Sums of squares for the gap of a 6-state chain with a matrix-product ground state

On an infinite chain with the states |0⟩, |1⟩, |2⟩, |3⟩, |4⟩, |5⟩, Ω has amplitudes ⋯A(s₁)A(s₂)⋯, where
A(0) = [[0,0,0], [0,0,2], [0,0,0]]
A(1) = [[0,0,0], [3,0,0], [0,3,0]]
A(2) = [[0,0,0], [0,0,0], [1,0,0]]
A(3) = [[3,0,0], [0,0,0], [0,0,2]]
A(4) = [[2,0,0], [0,1,0], [0,0,0]]
A(5) = [[0,1,0], [0,0,0], [0,0,0]]
In H = Σhᵢ, each h projects 2 adjacent sites on the kernel of their density matrix in Ω. Bound the bulk gap Δ.

All bounds are rounded outwards (lower ones down, upper ones up). The percentage after “at least” comes from the printed bounds, and is rounded down.

The entries of A(s₁)A(s₂) give the 2-site states that occur in Ω:
(1,1): 9|33⟩ + 6|34⟩ + 6|43⟩ + 4|44⟩ + 3|51⟩
(1,2): 3|35⟩ + 2|45⟩ + |54⟩
(1,3): 2|50⟩
(2,1): 2|02⟩ + 9|13⟩ + 6|14⟩ + 3|41⟩
(2,2): 6|01⟩ + 3|15⟩ + |44⟩
(2,3): 4|03⟩ + 2|40⟩
(3,1): 9|11⟩ + 3|23⟩ + 2|24⟩ + 2|32⟩
(3,2): 3|14⟩ + |25⟩ + 6|31⟩
(3,3): 6|10⟩ + 4|33⟩
They span 9 of 36 dimensions. Products of length 2 span all 3×3 matrices and 3 sites have exactly 9 zero-energy states. So on any longer stretch those differ only by their end indices, and Ω is the infinite chain's only one. The range of h, split into the parts P that it does not mix, is the orthogonal complement, spanned by these vectors:
P₁: |00⟩; |04⟩; |05⟩; |12⟩; |20⟩; |21⟩; |22⟩; |30⟩; |42⟩; |52⟩; |53⟩; |55⟩
P₂: |34⟩ − |43⟩; |01⟩ − 2|15⟩; |43⟩ − 2|51⟩; |15⟩ + |34⟩ + |43⟩ − 3|44⟩; 2|10⟩ − 3|33⟩ + 2|34⟩ + 2|43⟩ + |51⟩
P₃: |13⟩ − 2|14⟩ + |31⟩ + |41⟩; |13⟩ − 3|41⟩; 3|02⟩ − |13⟩ + |41⟩; |13⟩ − |14⟩ + 3|25⟩ − |41⟩
P₄: |03⟩ − 2|40⟩
P₅: |24⟩ − |32⟩; |11⟩ − |23⟩ − 2|24⟩ − |32⟩; 2|23⟩ − 2|24⟩ − |32⟩
P₆: |35⟩ − |45⟩ − |54⟩; |45⟩ − 2|54⟩

The transfer map E(X) = ΣA(s)XA(s)ᵀ is [[13,1,0], [9,1,4], [1,9,4]] on X₁₁,X₂₂,X₃₃, [[2,0], [9,0]] on X₁₂,X₂₃ (likewise transposed) and 6 on X₁₃ (likewise transposed). From (x + 4)x²(x − 2)²(x − 6)²(x − 8)(x − 14) = 0 its top eigenvalue is λ = 14, with left eigenvector L = diag(47, 5, 2) and right R = diag(1, 1, 1). The next in modulus is 8, so the correlation length is 1.79.

One site has density matrix [[20,0,0,0,0,0], [0,63,0,0,0,0], [0,0,2,0,0,0], [0,0,0,431,282,0], [0,0,0,282,193,0], [0,0,0,0,0,47]]/756. A single mode Σₓe^(ikx)(Oₓ − ⟨O⟩)Ω is orthogonal to Ω, so Δ is at most its energy f/S, where f and S are the Fourier sums over all x of ⟨O₀†HOₓ⟩ and of the connected Cₓ = ⟨O₀†Oₓ⟩. Cₓ and S come from unrounded values. The 9 best distinct bounds from the |s⟩⟨t|, with k the best multiple of π/2 or π/3 for each O:
O | ⟨O⟩ | C₀, C₁, C₂ | f | k | S | Δ ≤
|0⟩⟨0| | 5/189 | 0.0258, −25/35721, 0.00416 | 0.00984 − (4/1323) cos k | 0 | 0.0390 | 0.175
|0⟩⟨1| | 0 | 1/12, 0, 0 | 0.0709 − 0.0106 cos k | 0 | 1/12 | 0.724
|1⟩⟨1| | 1/12 | 11/144, 59/7056, 31/24696 | 0.0630 − 0.0110 cos k | 0 | 133/1296 | 0.507
|1⟩⟨2| | 0 | 1/378, 0, 0 | 0.000934 − 0.0000625 cos k | 0 | 1/378 | 0.330
|1⟩⟨3| | 0 | 431/756, 0, 9/1372 | 0.335 − 0.162 cos k | 0 | 0.585 | 0.296
|1⟩⟨4| | 0 | 193/756, 5/588, 5/4116 | 0.153 − 0.0694 cos k | 0 | 52/189 | 0.304
|1⟩⟨5| | 0 | 47/756, 0, 0 | 0.0405 − 0.0101 cos k | 0 | 47/756 | 0.489
|3⟩⟨2| | 0 | 1/378, 1/882, 1/2058 | 0.00154 + 0.000623 cos k | 0 | 5/756 | 0.328
|3⟩⟨5| | 0 | 47/756, 0, 0 | 0.0477 − 0.0107 cos k | 0 | 47/756 | 0.596
Optimizing a plane wave of one tensor B that replaces the A's on 1, 2 sites (45, 270 parameters, 0.1 s) gives Δ ≤ 0.0744, 0.0586 at k = 0.

Lower bounds. Let εₘ be the least nonzero level of m consecutive terms with open ends. Terms more than 1 apart commute, so their products are ≥ 0, and ‖h‖ ≤ 1. Squaring the block and adding its translates, as Knabe did, then gives Δ ≥ (mεₘ − 1)/(m − 1), which no length below makes positive. More flexibly, a semidefinite program makes Σᵢⱼhᵢhⱼ/(m − |i − j|) − γΣhᵢ/m + Y⊗1 − 1⊗Y ≥ 0 on the block, where Y acts on the excited states of m − 1 terms, within each class of strings that they connect. Over all translates Y cancels and only distant products are missing, so H² ≥ γH and Δ ≥ γ.
m | largest matrix | εₘ ≥ | unknowns in Y | γ | seconds
2 | 39 | 0.0706 | 47 | fails (≈ −0.52) | 0.1
3 | 218 | 0.0739 | 2442 | fails (≈ −0.020) | 8

So Δ ≤ 0.0586, and none of these lower bounds is positive. The level ε₃ exceeds Δ by at least 26%. A ring of 5 sites has gap 0.0375 (uncertified).